Ground state of 11 particles with the Riesz repulsion 1/r² on an oblate spheroid

11 identical classical particles lie on the spheroid ρ² + (z/0.5)² = 1 (ρ is the distance from the z axis). Each of the 55 pairs adds v = 1/r², with r the straight-line distance. Enclose the lowest energy E₀ over all configurations.

Bounds, including the cost of any other n, are rounded outwards (lower ones down, upper ones up) after allowing for numerical error, which can move even a round value. Gaps come from the printed bounds, and shares of the gap are rounded so that they add up.

The tangent in r² at r = 1.48 gives v ≥ 0.91307 − 0.20843r² (rounded outwards). All points lie in a ball of squared radius 1, so Σ_pairs r² ≤ 121, and E₀ ≥ 24.9. A regular 11-gon at ρ = 1 has the distances 0.563, 1.081, 1.511, 1.819, 1.98. Unrounded, they give v = 3.150, 0.8553, 0.4377, 0.3021, 0.2552, so E₀ ≤ 55.1.

The best of 600 numerical descents (point group C2v), with its particles grouped by place on the meridian, and with distances and energies from the unrounded positions:
particles | ρ | z | azimuths φ (°) | nearest r | Σv within
2 | 0.417 | 0.454 | 112 292 | 0.815 | 1.4352
8 | 0.99 to 1 | −0.06 to −0.002 | 0 44 88 135 180 224 268 315 | 0.74 to 0.76 | 21.1329
1 | 0 | −0.5 | – | 1.042 | 0
Pairs between rows add 13.9532 (1 with 2), 1.8433 (1 with 3), 6.5889 (2 with 3). The total, verified and rounded up, gives E₀ ≤ 44.954.

Let K(x, x′) = Σ_m K_m(s, s′) cos m(φ − φ′), s being the place on the meridian. If each K_m is a positive semidefinite form in a few functions of s, then Σ_ij K, with i = j included, is a sum of squares. Subtracting it and sharing the one-body terms among the pairs gives E₀ ≥ 55 min [v − 2K(x, x′) + W(x) + W(x′)] with W = −K(x, x)/10. With functions adapted to the trial configuration above, a semidefinite program picks K at sampled positions, and the minimum is then bounded rigorously on small cells that cover all positions. Its dual, the relaxed optimum, is a pair distribution that no configuration need have. The table gives its (uncertified) particle count and mean z in zones cut midway between the rows above, omitting zones with under 0.01 and merging neighbours whose means nearly coincide. Gaps are relative to 11a|v′(a)| = 38.3, with a = 0.758 the median nearest distance.
functions for m = 0, 1, … | relaxed optimum | lower bound | gap | seconds
3 1 1 | 11 at ≈0 | 33.9 | 29% | 6.8
4 2 1 1 1 | 1.02 at 0.49, 8.91 at ≈0, 1.07 at −0.49 | 41.70 | 8.5% | 7.7
6 4 3 2 1 1 1 | 1.49 at 0.47, 8.04 at ≈0, 1.47 at −0.47 | 44.564 | 1.0% | 6.7
8 6 5 4 3 3 2 1 1 | 1.52 at 0.47, 7.95 at ≈0, 1.53 at −0.47 | 44.880 | 0.19% | 8.8
11 9 8 7 6 5 4 3 3 2 1 1 | 1.5 at 0.47, 7.99 at ≈0, 1.51 at −0.47 | 44.915 | 0.10% | 17

A harmonic costs nothing on a thin ring where its own sum vanishes. On the trial's largest row, the unrounded angles give Σ_ij cos m(φ − φ′) = 0, 0.03, 0, 0.01, 0, 0.29, 0, 62.89, 0, 0.89, 0 for m = 1 to 11. Of the best kernel's gap of 0.039 (with shares from unrounded values), 36% is the trial's Σ_ij K, led by m = 2 (21%) and m = 6 (13%). Passing from sampled positions to whole cells loses 51%, and the rest is pairs above the minimum.

The number n of particles with |z| < 0.5 cos(9π/32) ≈ 0.317 is 8 in the trial and 7.99 in the best kernel's relaxed optimum. Once n is fixed, pairs with two, one or no particles there can have separate minima. For n = 8 a new kernel gives 28 × 0.819019 + 24 × 0.816833 + 3 × 0.794248 ≥ 44.919. One more kernel is made for n = 0 to 7 together and one for n = 9 to 11 together (43 s in all), and each n takes the best bound from any kernel, the earlier ones included:
n | E, at least
0 to 5 | 46.025
6 | 45.659
7 | 45.265
8 | 44.919
9 | 45.279
10 | 45.860
11 | 46.284
Every ground state thus has n = 8, and any other n costs at least 0.31 more. In all, 44.919 ≤ E₀ ≤ 44.954, a gap of 0.091% against the tangent's 52%.